A ground-state bootstrap for a spin-½ chain with XXZ, YXY and ZZ terms

Each site n ∈ ℤ has a spin ½, with Pauli matrices Xₙ, Yₙ, Zₙ, and

H = Σₙ [XₙXₙ₊₁Zₙ₊₂ + 0.5 YₙXₙ₊₁Yₙ₊₂ + 1.5 ZₙZₙ₊₁].

Without a trial state, bound ⟨ZₙZₙ₊₁⟩ and the energy per site, e, in every translation-invariant ground state.

Bounds are rounded outwards (lower ones down, upper ones up). Widths and percentages come from the printed bounds.

A ground state is stationary and no local operator A can lower its energy, so ⟨[H, A]⟩ = 0 and ⟨A†[H, A]⟩ ≥ 0. Here

[H, Xₙ] = 2i(1.5Zₙ₋₁Yₙ + 1.5YₙZₙ₊₁ + Xₙ₋₂Xₙ₋₁Yₙ − 0.5Yₙ₋₂Xₙ₋₁Zₙ − 0.5ZₙXₙ₊₁Yₙ₊₂),
[H, Yₙ] = 2i(−1.5Zₙ₋₁Xₙ − 1.5XₙZₙ₊₁ − Xₙ₋₂Xₙ₋₁Xₙ + Xₙ₋₁ZₙZₙ₊₁ + 0.5Yₙ₋₁ZₙYₙ₊₁ + ZₙXₙ₊₁Zₙ₊₂),
[H, Zₙ] = 2i(0.5Yₙ₋₂Xₙ₋₁Xₙ − Xₙ₋₁YₙZₙ₊₁ − 0.5Yₙ₋₁YₙYₙ₊₁ + 0.5XₙXₙ₊₁Yₙ₊₂ − YₙXₙ₊₁Zₙ₊₂).

A semidefinite program over locally translation-invariant density matrices on four spins gives only ⟨ZₙZₙ₊₁⟩ ≥ −1. Each line adds one equation, or the real part of one inequality, rescaled and with its strings translated to the origin. It was picked for its gain and brevity, from up to 12 violated ones tried at that step. Its value at the previous optimum and the program's new bound follow. Any last steps that gained almost nothing are left out.
- A = Y₁X₂: ⟨2Z₁Z₃ + 3Y₁Y₂Z₃ − 3Z₁X₂X₃ − 2X₁X₂X₃X₄ − Y₁Z₂X₃Y₄⟩ = 0 (was 2.00), and still ⟨ZₙZₙ₊₁⟩ ≥ −1.
- A = Z₁Y₂: ⟨3X₁ + Y₁Y₂ + 3Z₁X₂Z₃ − Y₁X₂X₃Y₄ − 2Z₁Z₂X₃Z₄⟩ = 0 (was −1.00), and now ⟨ZₙZₙ₊₁⟩ ≥ −0.980.
- A = X₁Y₂: ⟨2Z₁Z₂ − 2X₁X₃ − 3X₁X₂Z₃ + 3Z₁Y₂Y₃ + 2X₁X₂Y₃Y₄ + 2X₁Z₂X₃Z₄ − Y₁X₂Z₃Y₄⟩ = 0 (was −0.16), and now ⟨ZₙZₙ₊₁⟩ ≥ −0.969.

Starting afresh from ⟨ZₙZₙ₊₁⟩ ≤ 1:
- A = X₂ − iZ₁Y₂: ⟨6Z₁Z₂ + 3Z₁Z₃ + 2X₁X₂Z₃ + 2Y₁X₂Y₃ + Y₁Y₂X₃⟩ ≤ −3 (was 9.00), and now ⟨ZₙZₙ₊₁⟩ ≤ 0.138.
- A = X₁Y₂ − 2Y₁X₂: ⟨30Z₁Z₂ − 24Z₁Z₃ + 24X₁X₂Z₃ + 5Y₁X₂Y₃ + 8Y₁Y₂Z₃ − 8X₁X₂Z₄⟩ ≤ 0 (was 9.12), and now ⟨ZₙZₙ₊₁⟩ ≤ 0.115.
- A = X₁Y₂: ⟨2Z₁Z₂ − 2X₁X₃ − 3X₁X₂Z₃ + 3Z₁Y₂Y₃ + 2X₁X₂Y₃Y₄ + 2X₁Z₂X₃Z₄ − Y₁X₂Z₃Y₄⟩ = 0 (was 1.65), and now ⟨ZₙZₙ₊₁⟩ ≤ 0.102.
- A = Y₁: ⟨3X₁Z₂ + 3Z₁X₂ + 2X₁X₂X₃ − 2X₁Z₂Z₃ − Y₁Z₂Y₃ − 2Z₁X₂Z₃⟩ = 0 (was −1.11), and now ⟨ZₙZₙ₊₁⟩ ≤ 0.079.

Starting afresh from e ≤ 1.836:
- A = X₁ − 2iY₁Z₂: ⟨15Z₁Z₂ + 6Z₁Z₃ + 13X₁X₂Z₃ + 2X₁Y₂Y₃ + 5Y₁X₂Y₃ + 4X₁X₂Z₄⟩ ≤ −6 (was 26.21), and now e ≤ 0.099.
- A = X₁X₂ + 2Y₁Y₂: ⟨15Z₁Z₂ − 12Z₁Z₃ + 10X₁X₂Z₃ − 2X₁Y₂Y₃ + 6Y₁X₂Y₃ − 2Y₁Y₂X₃ − 4X₁X₂Z₄⟩ ≤ 0 (was 11.22), and now e ≤ −0.160.
- A = X₂ − iZ₁Y₂: ⟨6Z₁Z₂ + 3Z₁Z₃ + 2X₁X₂Z₃ + 2Y₁X₂Y₃ + Y₁Y₂X₃⟩ ≤ −3 (was 0.98), and now e ≤ −0.391.

The state may be averaged over complex conjugation and over the Pauli strings that commute with H, which settles many equations. With the remaining ones that fit the window (for single strings A within it), and the inequalities of all A on k adjacent spins, the bounds are as follows. Widths are those of e, relative to the estimate |e| ≈ 1.69208 from the trial state below.

spins | k | equations | ⟨ZₙZₙ₊₁⟩ | e | width / |e| | time
3 | 1 | 1 | −1 to 0.505 | −2.127 to 0.001 | 126% | 0.06 s
4 | 2 | 5 | −0.961 to 0.008 | −1.826 to −0.588 | 73% | 0.09 s
5 | 3 | 22 | −0.913 to −0.363 | −1.7310 to −1.029 | 41% | 1 s
6 | 3 | 92 | −0.904 to −0.421 | −1.731 to −1.077 | 39% | 20 s

A matrix-product state of bond dimension 32 has ⟨ZₙZₙ₊₁⟩ = −0.8895 and proves e ≤ −1.69208. On five spins:

conditions | ⟨ZₙZₙ₊₁⟩
equations only | −0.927 to 0.925
equations, k = 1 | −0.927 to 0.303
equations, k = 2 | −0.927 to −0.071
equations, k = 3 | −0.913 to −0.363
e ≤ −1.69208 only | −0.953 to −0.742
equations, k = 3, e ≤ −1.69208 | −0.913 to −0.781

The interval from commutators, of width 0.550, is 2.6 times wider than the one from the trial energy, of width 0.211. On five spins positivity alone gives e ≥ −1.7311, and commutators raise that to −1.7310, closing about 0.3% of its gap to −1.69208. Without a trial state, the best bounds are −0.904 ≤ ⟨ZₙZₙ₊₁⟩ ≤ −0.421 and −1.731 ≤ e ≤ −1.077. They come from the first table's row for six spins. The programs' certificates are not printed.